A Coulomb centre in an anisotropic trap

A particle in three dimensions has H = p₁² + (1/4)p₂² + 4p₃² − 2/r + x²/4 + y²/4 + 4z², with ħ = 1 and momenta p₁, p₂, p₃ along x, y, z. Enclose its lowest energy E₀.

Bounds are rounded outwards (lower ones down, upper ones up). Gaps and percentages come from the rounded numbers as printed.

Split the coefficient of pᵢ² as sᵢ² + tᵢ². Expanding Σ‖(sᵢ∂ᵢ + κxᵢ/r)ψ‖² ≥ 0 gives Σsᵢ²pᵢ² ≥ (κ/r)Σsᵢ(1 − xᵢ²/r²) − κ², and the last sum is at least that of the two smallest sᵢ, so κ can be set to cancel the Coulomb term. The rest of each kinetic term goes to the trap, as t²p² + w²x² ≥ tw.

All of the kinetic energy: s = (1, 1/2, 2) needs κ = 2/(1/2 + 1) = 4/3, so E₀ ≥ −16/9 > −1.78.

One share for all axes: s = (4/5, 2/5, 8/5) leaves t = (3/5, 3/10, 6/5), and needs κ = 2/(2/5 + 4/5) = 5/3, so E₀ ≥ −25/9 + 3/10 + 3/20 + 12/5 = 13/180 > 0.07.

A share for each axis: s = (4/5, 1/2, 10/13) leaves t = (3/5, 0, 24/13), and needs κ = 2/(1/2 + 10/13) = 52/33, so E₀ ≥ −2704/1089 + 3/10 + 48/13 > 1.50.

A radial state sees the averages over the axes, (7/4)(−∇² + V) with V = 6r²/7 − 8/(7r); call the bracket's lowest level ε. The state ψ = e^(−a²r²/2) has ⟨rⁿ⁺²⟩/⟨rⁿ⟩ = (n + 3)/(2a²) and ⟨r⟩ = 2/(√π·a), and kinetic energy 3a²/2. So ⟨−∇² + V⟩ = 3a²/2 + 9/(7a²) − 16a/(7√π), which has a minimum near a = 1.09, and a = 9/8 gives ε ≤ 243/128 + 64/63 − 18/(7√π) < 1.47. Hence, from the unrounded value, E₀ ≤ (7/4)ε ≤ 23501/4608 − 9/(2√π) < 2.57.

So 1.50 ≤ E₀ ≤ 2.57, a gap of 31% of the kinetic energy (3.42). Numerically (uncertified) E₀ ≈ 2.240. On the same scale the lower bounds −1.78, 0.07 and 1.50 miss it by 118%, 63% and 22%, and the upper by 9.6%.